14 strictly correlated electrons in a Gaussian cloud with a Gaussian core

In continuous three-dimensional space, 14 electrons have a density ρ that is the sum of a part ∝ exp(−r²), holding 2, and a part ∝ exp(−r²/9), holding 12. Pairs at distance d repel with w = 1/d. V is the least mean repulsion of any plan, a joint distribution of the 14 positions with density ρ.

Bounds on V are rounded outwards (lower ones down, upper ones up), and percentages come from the printed numbers unless stated otherwise.

A first bound uses only ∫r²ρ = 2·1.5 + 12·13.5 = 165. As Σ_{i<j} d² = 14Σ|r_i|² − |Σr_i|², the mean d² of the 91 pairs is at most (2/13)·165 ≈ 25.4, and since w is falling and convex in d², V is at least 91 times w at that d²: V ≥ 18.0.

Upper bounds. The mean number N(r) within r is 1, 2, … at r = 0.933, 1.31, 1.66, 2.01, 2.34, 2.66, 2.96, 3.26, 3.58, 3.91, 4.30, 4.78, 5.48. Cut ρ into 2800 thin shells of equal weight, deal them into 200 equally likely configurations, optimize each one's angles and rotate it at random. Placing electrons at N(r) = t, 1 + t, 2 + t, … for 0 < t < 1 gives V ≤ 22.8907, the zigzag t, 2 − t, 2 + t, 4 − t, 4 + t, … gives 22.8427, and annealing the deal gives 22.8340 (9 s).

Lower bounds. Suppose w ≥ g = u(r) + u(r′) + Σ_{l≤L} K_l(r, r′) P_l(cos θ) at all radii and mutual angles θ, where each kernel K_l is positive semidefinite. Summed over all pairs and self-pairs, its term is a sum of squared multipole moments, which average at least those of ρ (zero for l > 0). So V ≥ 13∫ρu + ½∬ρρK₀ − ½Σ∫ρK_l(r, r). A semidefinite program finds g in 20 radial splines, and interval arithmetic checks it everywhere, lowering it slightly where needed. Gaps to the best plan are relative to its repulsion:
L | unknowns | V ≥ | gap | time | g at r = r′ = 3
0 | 210 | 17.1304 | 25% | 4 s | 0.167
1 | 420 | 21.7847 | 4.6% | 6 s | 0.235 + 0.099 cos θ
2 | 630 | 22.5635 | 1.2% | 7 s | 0.256 + 0.131 cos θ + 0.042 P₂
3 | 840 | 22.8058 | 0.12% | 8 s | 0.269 + 0.157 cos θ + 0.071 P₂ + 0.023 P₃
4 | 1050 | 22.8117 | 0.098% | 11 s | 0.273 + 0.163 cos θ + 0.079 P₂ + 0.029 P₃ + 0.005 P₄
6 | 1470 | 22.8129 | 0.092% | 16 s | 0.272 + 0.162 cos θ + 0.078 P₂ + 0.029 P₃ + 0.005 P₄
Terms of g under 0.0005 in size are left out.

So 22.8129 ≤ V ≤ 22.8340. What follows is uncertified. In the best plan, multipole fluctuations account for 4% of the unrounded gap (l = 1), 5% (l = 2), 14% (l = 3), 7% (l = 4) and 2% (l = 5). The rest is any other l, w − g on the plan's pairs, and discretization.

The bound's derivative approximates the Kantorovich potential v = δV/δρ; a trap −v would balance the repulsion. The last three columns are averages over the best plan, for an electron at r and for the count within r:
r | N(r) | ρ | v − v(6.8) | r² × outward force | distance to nearest neighbour | count's variance
0.5 | 0.20 | 0.36 | 3.36 | 0.11 | 1.7 | 0.2
0.75 | 0.59 | 0.28 | 3.23 | 0.34 | 1.7 | 0.2
1.3 | 1.98 | 0.13 | 2.84 | 1.31 | 1.8 | 0.5
1.8 | 3.40 | 0.070 | 2.44 | 2.53 | 2.0 | 0.3
2.3 | 4.87 | 0.046 | 2.06 | 3.92 | 2.2 | 0.6
2.7 | 6.14 | 0.036 | 1.78 | 5.07 | 2.4 | 1.0
3.2 | 7.79 | 0.026 | 1.45 | 6.39 | 2.7 | 0.8
3.6 | 9.07 | 0.019 | 1.21 | 7.31 | 2.9 | 1.3
4.1 | 10.50 | 0.012 | 0.950 | 8.28 | 3.3 | 0.7
4.8 | 12.04 | 0.0062 | 0.635 | 9.36 | 3.7 | 0.6
5.9 | 13.38 | 0.0017 | 0.246 | 10.54 | 4.6 | 0.2
6.8 | 13.80 | 0.00047 | 0 | 11.16 | 5.3 | 0.2

How closely the rounded series for g follow w at r = r′ = 3 (rounded and not yet lowered, they can slightly exceed it):
θ | w | L = 1 | L = 2 | L = 4 | L = 6
15° | 1.277 | 0.331 | 0.420 | 0.528 | 0.525
30° | 0.644 | 0.321 | 0.396 | 0.473 | 0.471
45° | 0.436 | 0.305 | 0.359 | 0.401 | 0.399
60° | 0.333 | 0.285 | 0.316 | 0.330 | 0.329
75° | 0.274 | 0.261 | 0.273 | 0.274 | 0.273
90° | 0.236 | 0.235 | 0.235 | 0.235 | 0.235
105° | 0.210 | 0.209 | 0.205 | 0.210 | 0.210
120° | 0.192 | 0.186 | 0.185 | 0.193 | 0.192
150° | 0.173 | 0.149 | 0.169 | 0.172 | 0.171
180° | 0.167 | 0.136 | 0.167 | 0.165 | 0.164

Each program's dual is a relaxed pair distribution. In any plan 14 + 2⟨Σ_{i<j} P_l(cos θ)⟩ is a mean square, but these distributions need to keep it nonnegative only for l ≤ L:
l | L = 1 | L = 2 | L = 4 | L = 6 | plan
1 | 0.1 | 0.1 | 0.2 | 0.2 | 0.2
2 | −71 | 1.5 | 0.4 | 0.3 | 0.5
3 | 32 | −62 | 5 | 5 | 5
4 | 73 | 78 | 5 | 4 | 4
5 | −7 | 2.2 | 28 | 25 | 26
6 | −26 | 52 | 22 | 33 | 25